Enclosing the natural occupation numbers of thiirane

Thiirane, C₂H₄S, has the SMILES C1CS1, whose order numbers its heavy atoms. The conformer taken has these (x, y, z) in Å and their images under x → −x and y → −y: C1 (0, −0.75, 0.06), S3 (0, 0, −1.56), H on C1 (−0.91, −1.25, 0.36). Ĥ is the Coulomb Hamiltonian of 10 electrons (22 more are frozen) in 9 orbitals: 7a₁² 1a₂² 4b₂² 8a₁² 3b₁² of Hartree–Fock (RHF) in cc-pVDZ, and the span of their 4 most occupied MP2 natural virtuals. Its rounded integrals define a finite-basis problem, not the continuum one. Energies are in mEh, with totals counted from E(RHF) = −475.570 Eh. The Fock levels are 7a₁ −606, 1a₂ −542 (52% on H), 4b₂ −438 (55% on S3), 8a₁ −434 (38% on S3), 3b₁ −345 (92% on S3), 5b₂ 257 (41% on S3), 9a₁ 419, 6b₂ 580 and 4b₁ 661. Percentages are uncertified weights of orbitals on atoms (all H together) and, below, of vectors in excitations i → a of the RHF determinant (only the largest are listed).

ψ is the lowest of 1374 ¹A₁ states (in C₂v), and n₁ ≥ … ≥ n₉ are the eigenvalues of its spin-summed one-electron density matrix. Given sharp floors L under its energy and β under the next level, bound them from the energies E and occupations of trial states φ: configuration interaction with at most a given number of unpaired electrons, the seniority. Bounds are rounded outwards. Widths are taken from the printed bounds; other table entries, intermediate steps and diagnostics use unrounded values.

As an exception, sums of occupations come from their rounded bounds. The margin (±) from Weyl's inequality is rounded up.

The second ¹A₁ level (79% 4b₂ → 5b₂), rounded down, is β = 375. A verified Cholesky factorization of Ĥ − β plus a rank-one term proves that only ψ lies below it (this step needs the whole matrix, and is not timed below). A converged Temple bound gives L ≈ −64.4473. By Eckart, the angle between φ and ψ has sin²θ ≤ (E − L)/(β − L). Half of any orbital's occupation is a probability, sin²α, and no measurement separates two states by more than their angle, so α moves by at most θ. By min–max this holds for each n_k.

Seniority 4 lies 0.22492 above L, so θ ≤ arcsin √(0.22492/439.447) ≈ 0.02263. Its n₆ = 0.0418 has α = 0.1451, so ψ's lies between 2 sin²(0.1451 − θ) and 2 sin²(0.1451 + θ), in [0.029, 0.056]. Its n₅ = 1.9631 has α = 1.4346, so ψ's lies between 2 sin²(1.4346 − θ) and 2 sin²(1.4346 + θ), in [1.949, 1.975]. Weyl's inequality with the trace distance gives only n₆ = 0.0418 ± 0.0453, which does not even prove it positive. The last column divides by the uncertified true n₆ = 0.0420.
φ | dimension | ms to find φ | E − L | θ ≤ | true θ (uncertified) | n₅ of φ | of ψ | n₆ of φ | of ψ | width/n₆
RHF | 1 | <0.1 | 64.4 | 0.393 | 0.22 | 2 | [1.706, 2] | 0 | [0, 0.294] | 7.0
seniority 0 | 126 | 0.7 | 36.9 | 0.294 | 0.16 | 1.9801 | [1.705, 2] | 0.0285 | [0, 0.324] | 7.7
seniority 2 | 371 | 6 | 29.0 | 0.260 | 0.15 | 1.9761 | [1.739, 2] | 0.0316 | [0, 0.284] | 6.8
seniority 4 | 1031 | 100 | 0.225 | 0.0227 | 0.0095 | 1.9631 | [1.949, 1.975] | 0.0418 | [0.029, 0.056] | 0.64
seniority 6 | 1346 | 220 | 0.00585 | 0.00365 | 0.0014 | 1.9628 | [1.9608, 1.9648] | 0.0420 | [0.0399, 0.0442] | 0.10

With seniority 6's θ ≤ 0.00365:
occupation | φ's natural orbital | in φ | α | in ψ
n₁ | 100% 1a₂ | 1.9993 | 1.5523 | [1.99901, 1.99956]
n₂ | 94% 7a₁ | 1.9860 | 1.4870 | [1.9847, 1.9872]
n₃ | 100% 3b₁ | 1.9858 | 1.4863 | [1.9845, 1.9870]
n₄ | 100% 4b₂ | 1.9719 | 1.4519 | [1.9701, 1.9736]
n₅ | 94% 8a₁ | 1.9628 | 1.4340 | [1.9608, 1.9648]
n₆ | 100% 5b₂ | 0.0420 | 0.1455 | [0.0399, 0.0442]
n₇ | 100% 9a₁ | 0.0247 | 0.1113 | [0.0230, 0.0264]
n₈ | 100% 6b₂ | 0.0150 | 0.0868 | [0.0138, 0.0164]
n₉ | 100% 4b₁ | 0.0125 | 0.0792 | [0.0113, 0.0138]

The weak occupations, from n₆ on, add up to [0.088, 0.101], while 10 less the others gives [0.087, 0.101]. Between 0.02 and 1.98, a common rule for choosing active orbitals, lie n₄ to n₇, and provably no others. Lowering L by 0.1 would widen n₆ to [0.033, 0.052], by 1 to [0.019, 0.074] and by 10 to [0, 0.170].